Bounds on the lowest ²Σ⁺ and ⁴Π levels of BLiH⁶⁺ (line with spacings R and 2R, R = 0.8 bohr)

Three electrons move in the continuum around fixed nuclei: Li, B and H lie on a line in that order, with spacings R and 2R, where R = 0.8. In atomic units Ĥ = h₁ + h₂ + h₃ + 1/r₁₂ + 1/r₁₃ + 1/r₂₃, with h = −∇²/2 − 3/r_Li − 5/r_B − 1/r_H. Energies omit the nuclear repulsion, 15/0.8 + 5/1.6 + 3/2.4 = 23.125. The point group is C∞v, of whose rotations about the z axis only multiples of 45° are used to sort the states. In each of the sectors ²Σ⁺ (totally symmetric) and ⁴Π (transforming like x), the levels are E₀ ≤ E₁ ≤ …, with each multiplet counted once. Enclose E₀.

Bounds are rounded outwards (lower ones and ρ down, upper ones up). Percentage gaps come from the printed numbers.

The simplest bound unites the centres. With the hydrogen-like g_A = −∇²/2 − 9/r_A, h = (1/3)g_Li + (5/9)g_B + (1/9)g_H, so dropping the repulsion and filling each g's shells gives at least −91.125 for doublets (1s² 2s) and −60.75 for quartets (1s 2s 2p). The states of h below −1.96 are counted by the eigenvalues above 1 of its Birman–Schwinger kernel. Expanding that in 1950 Sturmians, with a bound on the rest, shows that eigenvalue number 31 is at most 0.961, so there are only 30: 10×σ + 6×π + 3×δ + φ. Gaussian orbitals |i⟩ approximate those, and 3×σ + 2×π more allow for correlation. Bounds on their residuals prove h ≥ Σ eᵢ|i⟩⟨i| − 1.96(1 − P), where P projects on all 37. These are the main ones used below, with their radius about the centre of charge, their mean inverse distance from each kind of centre (which shows where they sit) and their e:

orbital | √⟨r²⟩ | ⟨1/r_Li⟩ | ⟨1/r_B⟩ | ⟨1/r_H⟩ | e
1σ | 0.360 | 1.36 | 4.90 | 0.61 | −16.988
2σ | 0.798 | 3.24 | 1.61 | 0.45 | −10.393
1π | 0.892 | 1.15 | 1.45 | 0.54 | −6.723
3σ | 1.14 | 0.75 | 1.38 | 0.86 | −6.089
4σ | 1.2 | 1.17 | 1.08 | 0.70 | −4.789
5σ | 1.6 | 1.08 | 0.86 | 0.51 | −4.338
2π | 1.4 | 0.94 | 0.90 | 0.55 | −4.184
1δ | 1.5 | 0.73 | 0.79 | 0.47 | −3.710
3π | 1.9 | 0.63 | 0.76 | 0.48 | −3.468
4π | 2.2 | 0.57 | 0.55 | 0.60 | −2.609
1φ | 2.3 | 0.48 | 0.50 | 0.38 | −2.301

Without repulsion a configuration has its bare energy, the sum of its e. Bazley's projection restores part of the repulsion: by Cauchy–Schwarz, 1/r₁₂ is at least the operator that is (Q r₁₂ Q)⁻¹ on a set Q of orbital pairs and 0 elsewhere. One use of it is to split Ĥ into pairs, as half the sum of hᵢ + hⱼ + 2/rᵢⱼ. Each term is then above −24.952 (³Σ⁺) as a triplet and −28.922 (¹Σ⁺) as a singlet. That gives (3/4)(−24.952 − 28.922) ≥ −40.406 for doublets, which have on average 3/2 pairs of each kind, and (3/2)(−24.952) ≥ −37.428 for quartets, whose three pairs are all triplets. With the three projected repulsions kept together, a state with an electron outside P is only known to lie above the other two electrons' bound plus that electron's −1.96. That is a ceiling on the bounds, at −31.350 − 1.96 = −33.310 for doublets and −26.149 − 1.96 = −28.109 for quartets. With all pairs in Q, the sectors with the lowest bounds are:

sector | lowest configuration | bare | configurations | E₀ ≥
²Σ⁺ | (1σ)² 2σ | −16.988 − 16.988 − 10.393 = −44.369 | 1933 | −39.159
²Π | (1σ)² 1π | −16.988 − 16.988 − 6.723 = −40.699 | 2816 | −35.706
²Δ | (1σ)² 1δ | −16.988 − 16.988 − 3.710 = −37.686 | 2081 | −33.681
²Φ | (1σ)² 1φ | −16.988 − 16.988 − 2.301 = −36.277 | 1402 | ceiling
⁴Π | 1σ 2σ 1π | −16.988 − 10.393 − 6.723 = −34.104 | 1313 | −30.694
⁴Σ⁺ | 1σ 2σ 3σ | −16.988 − 10.393 − 6.089 = −33.470 | 797 | −30.521
⁴Δ | 1σ 2σ 1δ | −16.988 − 10.393 − 3.710 = −31.091 | 955 | −28.519
⁴Σ⁻ | 1σ (1π)² | −16.988 − 6.723 − 6.723 = −30.434 | 667 | ceiling
⁴Φ | 1σ 2σ 1φ | −16.988 − 10.393 − 2.301 = −29.682 | 634 | ceiling

The next bare energies in ²Σ⁺ are (1σ)² 3σ at −40.065, (1σ)² 4σ at −38.765 and (1σ)² 5σ at −38.314. The next bare energies in ⁴Π are 1σ 2σ 2π at −31.565, 1σ 2σ 3π at −30.849 and 1σ 2σ 4π at −29.990. With Q limited to pairs of the lowest orbitals (15 s in all), the ceiling and the first two levels' bounds are:

orbitals | ²Σ⁺ ceiling | E₀ ≥ | E₁ ≥ | ⁴Π ceiling | E₀ ≥ | E₁ ≥
2 | −33.652 | −39.732 | −37.782 | −28.221 | −32.985 | −30.446
4 | −33.642 | −39.722 | −37.772 | −28.221 | −30.982 | −30.446
5 | −33.595 | −39.661 | −36.425 | −28.209 | −30.962 | −30.434
7 | −33.580 | −39.585 | −35.849 | −28.182 | −30.928 | −30.407
12 | −33.564 | −39.561 | −35.792 | −28.176 | −30.893 | −29.685
18 | −33.554 | −39.549 | −35.773 | −28.175 | −30.852 | −28.932
30 | −33.541 | −39.518 | −35.747 | −28.166 | −30.826 | −28.904
33 | −33.519 | −39.477 | −35.722 | −28.162 | −30.799 | −28.878
37 | −33.310 | −39.159 | −35.448 | −28.109 | −30.694 | −28.821

For a normalized ψ of K symmetrized correlated Gaussians, λ = ⟨Ĥ⟩ is an upper bound and r = (Ĥ − λ)ψ is the residual. If λ < ρ ≤ E₁, then (Ĥ − E₀)(Ĥ − ρ) ≥ 0, which gives Temple's E₀ ≥ λ − ‖r‖²/(ρ − λ). Even with half its kinetic energy, h is certified to stay above −32. So with T the electrons' kinetic energy and any s > 0, Ĥ + c ≥ (T + s)/2 for c = 96 + s/2. Dividing the product by Ĥ + c discounts the residual's short wavelengths, and gives the weighted bound E₀ ≥ λ − μ(ρ + c)/(ρ − λ) for a certified μ ≥ 2⟨r|(T + s)⁻¹|r⟩. Both norms are rounded up far enough to cover the rounding of λ.

²Σ⁺ has ρ = −35.45, s = 20 and c = 106:

K | λ | ‖r‖² | μ | Temple's bound | weighted bound | seconds
4 | −37.778 | 350 | 1.68 | −188.2 | −88.691 | 0.08
8 | −38.524 | 197 | 0.405 | −102.7 | −47.819 | 0.2
16 | −38.732 | 119 | 0.162 | −75.0 | −42.215 | 0.5
32 | −38.801 | 62.9 | 0.0471 | −57.6 | −39.793 | 1.3
64 | −38.819 | 40.8 | 0.0109 | −51.0 | −39.048 | 5.1
128 | −38.8233 | 20.6 | 0.00219 | −44.94 | −38.8692 | 19
256 | −38.82414 | 9.51 | 0.000419 | −41.65 | −38.83291 | 74

In the last row ρ − λ = 3.37414, so the weighted bound subtracts 0.000419·70.55/3.37414 ≤ 0.00877.

⁴Π has ρ = −28.821, s = 20 and c = 106 (its Gaussians also reach ⁴Φ, which Bazley's bound puts above −28.109):

K | λ | ‖r‖² | μ | Temple's bound | weighted bound | seconds
4 | −30.095 | 158 | 0.560 | −154.2 | −64.020 | 0.1
8 | −30.380 | 118 | 0.262 | −106.1 | −43.351 | 0.4
16 | −30.549 | 83.1 | 0.123 | −78.7 | −36.043 | 1.0
32 | −30.606 | 50.9 | 0.0400 | −59.2 | −32.336 | 3.0
64 | −30.622 | 29.4 | 0.0112 | −47.0 | −31.102 | 10
128 | −30.626 | 13.7 | 0.00271 | −38.22 | −30.742 | 37
256 | −30.6278 | 9.58 | 0.000633 | −35.93 | −30.6549 | 140

In the last row ρ − λ = 1.8068, so the weighted bound subtracts 0.000633·77.179/1.8068 ≤ 0.0271.

Here are the lower bounds together. In brackets is each one's gap to the best upper bound, relative to the ionization energy (the ion's ground energy, from a separate trial function, less this level's upper bound: −31.089 + 38.824 = 7.735 for ²Σ⁺) and the mean electron repulsion (3.306 for ⁴Π).

method | ²Σ⁺ | ⁴Π
united centres | −91.125 (676%) | −60.75 (911%)
bare | −44.369 (72%) | −34.104 (105%)
pairs | −40.406 (20%) | −37.428 (206%)
Bazley, 37 orbitals | −39.159 (4.3%) | −30.694 (2.0%)
Temple | −41.65 (37%) | −35.93 (160%)
weighted | −38.83291 (0.11%) | −30.6549 (0.82%)
E₀ ∈ | [−38.83291, −38.82414] | [−30.6549, −30.6278]

⁴Π − ²Σ⁺ is in [8.16924, 8.20511], and the first row whose bound on ⁴Π proves that order is "bare". Adding 23.125 for the centres puts ²Σ⁺ above −15.708, at least 10.764 above separated ground-state B³⁺ + Li²⁺ + H⁺ (at most −(5 − 5/16)² − 9/2 ≤ −26.472, by a screened 1s² trial function). Adding 23.125 for the centres puts ⁴Π above −7.530, at least 9.970 above separated ground-state B⁴⁺ + Li²⁺ + H (−25/2 − 9/2 − 1/2 = −17.5). The lowest doublet is ²Σ⁺, as the same methods give ²Π ≥ −35.706, ²Δ ≥ −33.681 and at least −33.310 in every other sector. The lowest quartet is ⁴Π, as the same methods give ⁴Σ⁺ ≥ −30.521, ⁴Δ ≥ −28.519 and at least −28.109 in every other sector. The last trial functions have these means, which are not bounds (Σ runs over the electrons or their pairs, and equivalent centres are averaged):

state | kinetic energy | r₁₂ | Σ1/rᵢⱼ | Σ1/r_Li | Σ1/r_B | Σ1/r_H
²Σ⁺ | 28.577 | 0.787 | 5.281 | 5.891 | 10.669 | 1.662
⁴Π | 22.604 | 1.07 | 3.306 | 5.575 | 7.645 | 1.586